The monomer–dimer gas on a two-dimensional net with coordination 2, 4 and 5

The infinite net has sites A, B, C and D in each cell (r₁,r₂). The bonds are A–A(1,0), A–B, A–B(−1,0), A–D(0,−1), B–B(1,0), B–C, C–C(1,0), C–D and their translates, where a bare letter means cell 0. Dimers cover bonds, no two sharing a site, with activity z = 1. Bound the pressure p = lim (ln Z)/N per site.

Bounds are rounded outwards (lower ones down, upper ones up). Gaps and percentages come from the printed numbers.

By Heilmann–Lieb the matching polynomial's roots are real, with squares x ≤ 4(5 − 1) = 16. So p is the mean of g(x) = ½ ln(1 + x), whose derivatives alternate in sign. By Godsil, ⟨xᵏ⟩ counts closed walks of length 2k on the tree of self-avoiding paths.

From A, the paths of 1, 2, … steps number 5, 17, 53, 158, 446, and the closed walks of 2, 4, … steps 5, 5² + 4×4 + 1 = 42, 5³ + 2×5×17 + 4×4² + 1² + 53 = 413, then 4369 and 48134.
From B, the paths of 1, 2, … steps number 5, 19, 57, 156, 444, and the closed walks of 2, 4, … steps 5, 5² + 4×4 + 3 = 44, 5³ + 2×5×19 + 4×4² + 3² + 57 = 445, then 4781 and 53122.
From C, the paths of 1, 2, … steps number 4, 11, 36, 118, 358, and the closed walks of 2, 4, … steps 4, 4² + 4 + 2×3 + 1 = 27, 4³ + 2×4×11 + 4² + 2×3² + 1² + 36 = 223, then 2074 and 20845.
From D, the paths of 1, 2, … steps number 2, 7, 26, 82, 250, and the closed walks of 2, 4, … steps 2, 2² + 4 + 3 = 11, 2³ + 2×2×7 + 4² + 3² + 26 = 87, then 812 and 8285.
With two rings of 3 bonds per cell, the mean first departs from that on the tree of all non-reversing paths at k = 3: 295 − 6×2/4 = 292.

For k = 0, 1, …, the moments mₖ = ⟨xᵏ⟩ begin 1, 4, 31, 292, 3009, 65193/2, 364216, 4154301. The means of (16 − x)xᵏ begin 12, 33, 204, 1663, 31095/2, 157328.

A Gauss, Radau or Lobatto rule replaces the spectrum by a few weighted nodes with the same moments up to order K, fixing none, one or both ends of x's range as nodes. The others are the roots of a polynomial that is orthogonal under the weight which vanishes at those ends. The rule integrates a Hermite interpolant of g, whose remainder has one sign, so rules with a node at 0 give lower bounds and the others upper bounds.
K = 1: Lobatto gives (3/4) g(0) + (1/4) g(16), so p ≥ 0.354.
   Gauss gives g(4), so p ≤ 0.805.
K = 2: Radau gives (15/31) g(0) + (16/31) g(31/4), so p ≥ 0.559.
   Radau gives (48/53) g(11/4) + (5/53) g(16) ≈ 0.599 + 0.134, so p ≤ 0.733.
K = 3: Lobatto gives (453/1088) g(0) + 0.5437 g(68/11) + (23/576) g(16) ≈ 0 + 0.5360 + 0.0566, so p ≥ 0.592.
   Gauss, from the roots of 5x² − 56x + 69, gives 0.6909 g((28 − √439)/5) + 0.3091 g((28 + √439)/5) ≈ 0.304 + 0.368, so p ≤ 0.672.
K = 4: Radau, from the roots of 207x² − 2984x + 8015, gives 0.3114 g(0) + 0.4767 g(3.570) + 0.2119 g(10.85) ≈ 0 + 0.362 + 0.262, so p ≥ 0.624.
   Radau, from the roots of 453x² − 4408x + 4421, gives 0.6326 g(1.135) + 0.3507 g(8.595) + 0.01669 g(16) ≈ 0.240 + 0.397 + 0.024, so p ≤ 0.661.
K = 5: Lobatto, from the roots of 26526x² − 347631x + 812242, gives 0.28366 g(0) + 0.46268 g(3.043) + 0.24698 g(10.06) + 0.0066763 g(16) ≈ 0 + 0.323 + 0.297 + 0.009, so p ≥ 0.629.
   Gauss, from the roots of 4992x³ − 87759x² + 370216x − 217999, gives 0.5062 g(0.7005) + 0.3344 g(5.458) + 0.1594 g(11.42) ≈ 0.1344 + 0.3119 + 0.2008, so p ≤ 0.648.
K = 6: Radau, from the roots of 435998x³ − 8967564x² + 51114170x − 69482141, gives 0.2261 g(0) + 0.397539 g(1.98232) + 0.246682 g(6.85072) + 0.12970 g(11.735) ≈ 0 + 0.21720 + 0.25416 + 0.16500, so p ≥ 0.6363.
   Radau, from the roots of 7372770x³ − 121059924x² + 463553334x − 238496003, gives 0.474193 g(0.607230) + 0.338176 g(4.86690) + 0.18517 g(10.946) + 0.002460 g(16) ≈ 0.11251 + 0.29917 + 0.22965 + 0.00348, so p ≤ 0.6449.

Gaps are relative to the last row's midpoint, p ≈ 0.640, and some odd K are skipped.
K | p ≥ | p ≤ | gap/p
6 | 0.6363 | 0.6449 | 1.3%
7 | 0.6375 | 0.6419 | 0.69%
8 | 0.6391 | 0.6413 | 0.34%
10 | 0.63979 | 0.64040 | 0.095%
12 | 0.63998 | 0.64015 | 0.027%
14 | 0.640035 | 0.640083 | 0.0075%
These rules and 14 exact moments took 1 s. The Mayer series begins 2 − 31/4 + 146/3 − 3009/8 ≈ −333.2, with growing terms. Over a range of z, K = 8 gives:
z | p ≥ | p ≤
1/4 | 0.291986 | 0.292007
1/2 | 0.44590 | 0.44620
1 | 0.6391 | 0.6413
2 | 0.8654 | 0.8749
4 | 1.115 | 1.144
10 | 1.469 | 1.541

The covered share of the sites is ρ = ⟨zx/(1 + zx)⟩. Its derivatives in x alternate too, and the rules without the top node are Padé approximants. These are the first few.
ρ ≤ 4z/(1 + 4z) = 0.8000
ρ ≥ 16z/(4 + 31z) ≥ 0.4571
ρ ≤ (20z + 69z²)/(5 + 56z + 69z²) ≤ 0.6847
ρ ≥ (828z + 5519z²)/(207 + 2984z + 8015z²) ≥ 0.5663
ρ ≤ (19968z + 196284z² + 217999z³)/(4992 + 87759z + 370216z² + 217999z³) ≤ 0.6377
K = 14 gives 0.61381 ≤ ρ ≤ 0.61421. The Bethe approximation, which ignores rings, gives p ≈ 0.64103, and that lies 0.15% of p above the upper bound.